A moment hierarchy for spins 3/2 on a 16-site fragment of the simple cubic lattice

All 16 sites have spin s = 3/2. H = Σ J Sᵢ·Sⱼ over 22 bonds:
J = 1 on 1–2, 1–5, 2–6, 3–6, 3–9, 4–5, 4–10, 5–6, 5–8, 5–11, 6–7, 6–12, 7–13, 8–14, 9–12, 10–11, 11–12, 11–14, 11–15, 12–13, 12–16, 15–16
It has 4.3×10⁹ states and 16 site symmetries. Enclose its ground-state energy E₀.

Bounds, including those in the coupled state's steps, are rounded outwards (lower ones down, upper ones up). Gaps and percentages come from the printed bounds.

Luttinger–Tisza. As a matrix, J + diag(μ) ⪰ 0 for μ = 2 on {1,2,3,4,7,8,9,10,13,14,15,16} and 5 on {5,6,11,12}. Then H + ½Σ μSᵢ² is a sum of squares, and E₀ ≥ −½Σ μ s(s+1) = −½(12×2×3.75 + 4×5×3.75) ≥ −82.500. With s² instead, unentangled states have ⟨H⟩ ≥ −49.500.

Or split H into solvable pieces and their symmetry images, and add up the minima. S(A) sums the spins on the sites A:
  0.5 S₅·S(1,4,6,8,11) ≥ −0.5×(3/2)×(15/2 + 1) = −6.375; likewise S₆·S(2,3,5,7,12), S₁₁·S(5,10,12,14,15) and S₁₂·S(6,9,11,13,16)
  0.5 S₁·S(2,5) ≥ −0.5×(3/2)×(3 + 1) = −3; likewise S₂·S(1,6), S₁₅·S(11,16) and S₁₆·S(12,15)
  0.5 S₃·S(6,9) ≥ −0.5×(3/2)×(3 + 1) = −3 [8 images]
Pairs in several pieces get their full J: 2×0.5 = 1 on 1–2, 1–5, 3–6, 3–9, 5–6, 5–11 (and pairs equivalent by symmetry). So E₀ ≥ −4×6.375 − 4×3 − 8×3 = −61.5. Luttinger–Tisza's optimum would make 0.5 S₅·S(1,4,6,8,11) ≈ −9.4, below its minimum.

From above, couple spins of sizes a and b to c (a ⊗ b → c), step by step. In a coupled state Sᵢ acts as gᵢS(A) (projection theorem), with g = 1 at first. Joining A to B adds the energy K times the product S(A)·S(B), where K = Σ J gᵢgⱼ over the bonds between them:
  Align S(1,4,6,8,11) to 15/2: g = 1/5.
  Align S(2,3,7,10,12,14,15) to 21/2: g = 1/7.
  Align S(9,13,16) to 9/2: g = 1/3.
  S(1,4,6,8,11) with S₅, 15/2 ⊗ 3/2 → 6: product (42 − 63.75 − 3.75)/2 = −12.75, K = 5×1×(1/5) = 1, energy −12.75; g scales by (63.75 − 12.75)/42 = 17/14 and −3/14.
  S(1,4,5,6,8,11) with S(9,13,16), 6 ⊗ 9/2 → 21/2: product (120.75 − 42 − 24.75)/2 = 27, K = 0, energy 0; g scales by (42 + 27)/120.75 = 4/7 and 3/7.
  S(1,4,5,6,8,9,11,13,16) with S(2,3,7,10,12,14,15), 21/2 ⊗ 21/2 → 0: product (0 − 120.75 − 120.75)/2 = −120.75, K = 11×1×(34/245)×(1/7) + 6×1×(1/7)×(1/7) = 584/1715, energy < −41.118.
So E₀ ≤ −12.75 − 41.118 = −53.868, with S = 0.

Matrix-product states of spin 0 keeping 10, 30, 100 and 300 multiplets (10 s) certify E₀ ≤ −57.501, −57.635, −57.639 and −57.639. From below, minimize ⟨H⟩ over moments that obey ⟨O†O⟩ ≥ 0 for O in a growing span of operators, and two commutator conditions that any ground state meets. Quadratics are Sᵢ·Sⱼ, Sᵢ×Sⱼ and the symmetric traceless tensors SᵢᵃSⱼᵇ (also with i = j). Gaps are relative to the best trial energy, −57.639:
  the identity and the 16 spins, which is Luttinger–Tisza with the best μ (23 moments, <0.1 s): E₀ ≥ −82.500, gap 43%
  + quadratics on the 22 bonds (188 moments, 0.1 s): E₀ ≥ −58.695, gap 1.8%
  + quadratics on 60 pairs within distance 2 (581 moments, 0.5 s): E₀ ≥ −57.906, gap 0.46%
  + quadratics on all 120 pairs (861 moments, 2 s): E₀ ≥ −57.867, gap 0.40%
  + ⟨[H, Sᵢ·Sⱼ×Sₖ]⟩ = 0 (861 moments, 2 s): E₀ ≥ −57.844, gap 0.36%
  + ⟨[O†, [H, O]]⟩ ≥ 0 (861 moments, 5 s): E₀ ≥ −57.801, gap 0.28%
  + Sᵢ(Sⱼ·Sₖ) and Sᵢ·Sⱼ×Sₖ on connected sites (2826 moments, 19 s): E₀ ≥ −57.667, gap 0.049%
So −3.6042 ≤ E₀/16 ≤ −3.6024. Entanglement gains at least −49.5 + 57.639 = 8.139, and the enclosure's width, 0.028, is 0.34% of that.

The quadratics gain 24.633 in reaching −57.867. That bound falls to −59.708 (7% of the gain lost) without Sᵢ·Sⱼ, falls to −70.075 (50% of the gain lost) without Sᵢ×Sⱼ and barely changes without the tensors.

Uncertified mean ⟨Sᵢ·Sⱼ⟩ in the last relaxation (trial state in brackets), for 46 of the 120 pairs:
  distance 1: −3.06 (−3.06) on 2 pairs like 1–2, −2.49 (−2.49) on 4 pairs like 1–5, −2.50 (−2.50) on 8 pairs like 3–6, −3.07 (−3.06) on 4 pairs like 3–9, −2.29 (−2.29) on 2 pairs like 5–6, −2.35 (−2.35) on 2 pairs like 5–11
  distance 2: 1.94 (1.94) on 8 pairs like 1–4
  distance 3: −1.96 (−1.96) on 8 pairs like 1–3
  distance 4: 1.85 (1.86) on 8 pairs like 1–9
The pieces' gap of 6.7% arises as the trial state's unrounded correlations give 0.5 S₅·S(1,4,6,8,11) ≈ −6.07 against −6.375, 0.5 S₁·S(2,5) ≈ −2.78 against −3 and 0.5 S₃·S(6,9) ≈ −2.78 against −3.

With ⟨H⟩ at most the trial energy, quadratics and commutators certify that in any ground state ⟨Sᵢ·Sⱼ⟩, averaged over the 2 pairs like 5–6, is in [−2.37, −2.15], out of [−3.75, 2.25]. Likewise S(S+1) ≤ 1.4, so the total spin is 0. As no loop is frustrated, Lieb–Mattis agrees.